Quantum Max Cut on a graph with 7 vertices and 13 edges

On 7 qubits, hᵢⱼ = (1 − SWAPᵢⱼ)/2 projects on a singlet. Bound the top eigenvalue λ of Σ hᵢⱼ over the 13 edges 1–2, 1–6, 2–3, 2–5, 2–7, 3–4, 3–6, 3–7, 4–5, 4–6, 5–6, 5–7, 6–7.

Bounds are rounded outwards (lower ones down, upper ones up). Percentages come from the printed bounds, and the share of λ that the matching achieves is rounded down.

Any state's score bounds λ from below. A maximum cut, {1,3,5,7} | {2,4,6}, misses 3–7, 4–6, 5–7, and scores 10/2 as a product state. Singlets on the matching 2–7, 3–4, 5–6 leave 1/4 on the other edges, and score 3 + 10/4 = 5.5.

From above, a star of d edges has Σh ≤ (d+1)/2, so the positive parts of 2⟨h⟩ − 1 form a fractional matching. Its dual, yᵢ + yⱼ ≥ 1 with y = 1/2 on every vertex, gives λ ≤ (13 + 3.5)/2 = 8.25.

Squares of Hermitian operators are nonnegative, and expand by h² = h and {hᵢⱼ, hᵢₖ} = (hᵢⱼ + hᵢₖ − hⱼₖ)/2. Images are under (3 5).
  (3 − 2(h₁₂ + h₁₆))² = 9 − 6(h₁₂ + h₁₆) − 2h₂₆, weight 64
  (8 − 3h₁₂ − 4(h₂₃ + h₂₅ + h₂₇))² = 64 − 21h₁₂ − 26(h₂₃ + h₂₅ + h₂₇) − 6(h₁₃ + h₁₅ + h₁₇) − 8(h₃₅ + h₃₇ + h₅₇), weight 14
  (10 − 4(h₂₃ + h₃₆) − 5(h₃₄ + h₃₇))² = 100 − 36(h₂₃ + h₃₆) − 42.5(h₃₄ + h₃₇) − 10(h₂₄ + h₂₇ + h₄₆ + h₆₇) − 8h₂₆ − 12.5h₄₇, weight 7, 2 images
  (7 − 4(h₃₄ + h₄₅) − 3h₄₆)² = 49 − 26(h₃₄ + h₄₅) − 21h₄₆ − 8h₃₅ − 6(h₃₆ + h₅₆), weight 12
  (8 − 3(h₁₆ + h₃₆ + h₄₆ + h₅₆) − 4h₆₇)² = 64 − 19.5(h₁₆ + h₃₆ + h₄₆ + h₅₆) − 24h₆₇ − 4.5(h₁₃ + h₁₄ + h₁₅ + h₃₄ + h₃₅ + h₄₅) − 6(h₁₇ + h₃₇ + h₄₇ + h₅₇), weight 15
  (2 − (h₂₇ + h₃₇ + h₅₇ + h₆₇))² = 4 − 1.5(h₂₇ + h₃₇ + h₅₇ + h₆₇) − 0.5(h₂₃ + h₂₅ + h₂₆ + h₃₅ + h₃₆ + h₅₆), weight 118
The weighted sum is ≥ 0, with constant 64×9 + 14×64 + 2×7×100 + 12×49 + 15×64 + 118×4 = 4892. Dropping non-edges, each coefficient of −h should reach 677:
  1–2: 64×6 + 14×21 = 678
  1–6: 64×6 + 15×19.5 = 676.5, short by 0.5
  2–3, 2–5: 14×26 + 7×36 + 118×0.5 = 675, short by 2 each
  2–7: 14×26 + 2×7×10 + 118×1.5 = 681
  3–4, 4–5: 7×42.5 + 12×26 + 15×4.5 = 677
  3–6, 5–6: 7×36 + 12×6 + 15×19.5 + 118×0.5 = 675.5, short by 1.5 each
  3–7, 5–7: 14×8 + 7×42.5 + 15×6 + 118×1.5 = 676.5, short by 0.5 each
  4–6: 2×7×10 + 12×21 + 15×19.5 = 684.5
  6–7: 2×7×10 + 15×24 + 118×1.5 = 677
Since h ≤ 1, λ ≤ (4892 + 8.5)/677 < 7.2386.

Diagonalization certifies 6.72376 ≤ λ ≤ 6.72377. Measured from the lower end, the stars are 23% off and these squares 7.7%. At level k of a hierarchy, a semidefinite program finds the best sum of squares of degree-k polynomials in Paulis or swaps:
  Pauli level 1 (16 moments): λ ≤ 9.1899, 37% off
  swap level 1 (81 moments): λ ≤ 6.8626, 2.1% off
  Pauli level 2 (81 moments): λ ≤ 6.8006, 1.1% off
  swap level 2 (141 moments, 0.8 s): λ ≤ 6.72377, <0.001% off

Uncertified ⟨h⟩ at swap level 1 (in brackets, the top eigenstate), for one edge of each symmetry class: 0.70 (0.65) on 1–2, 0.74 (0.71) on 1–6, 0.55 (0.62) on 2–3, 0.34 (0.34) on 2–7, 0.70 (0.65) on 3–4, 0.39 (0.48) on 3–6, 0.50 (0.38) on 3–7, 0.28 (0.27) on 4–6, 0.52 (0.51) on 6–7. The relaxation puts 7.745 on the 21 pairs within {1…7}, where a total spin ≥ 1/2 allows (7 − 1)(7 + 3)/8 = 7.5. That constraint alone gives 6.7581, closing 75% of the gap.

Total spin 7/2 scores 0. For each lower total spin S, the top eigenvalue, and its bound from swap level 1 with ⟨hS²⟩ = S(S+1)⟨h⟩ imposed:
  S = 5/2, irrep [6,1], dimension 7 − 1 = 6: 3.316; bound 3.317
  S = 3/2, irrep [5,2], dimension 21 − 7 = 14: 5.598; bound 5.605
  S = 1/2, irrep [4,3], dimension 35 − 21 = 14: 6.724; bound 6.735
Only S = 1/2 has a bound reaching λ.

By the printed squares alone, the matching achieves 5.5/7.2386 ≥ 75.9% of λ.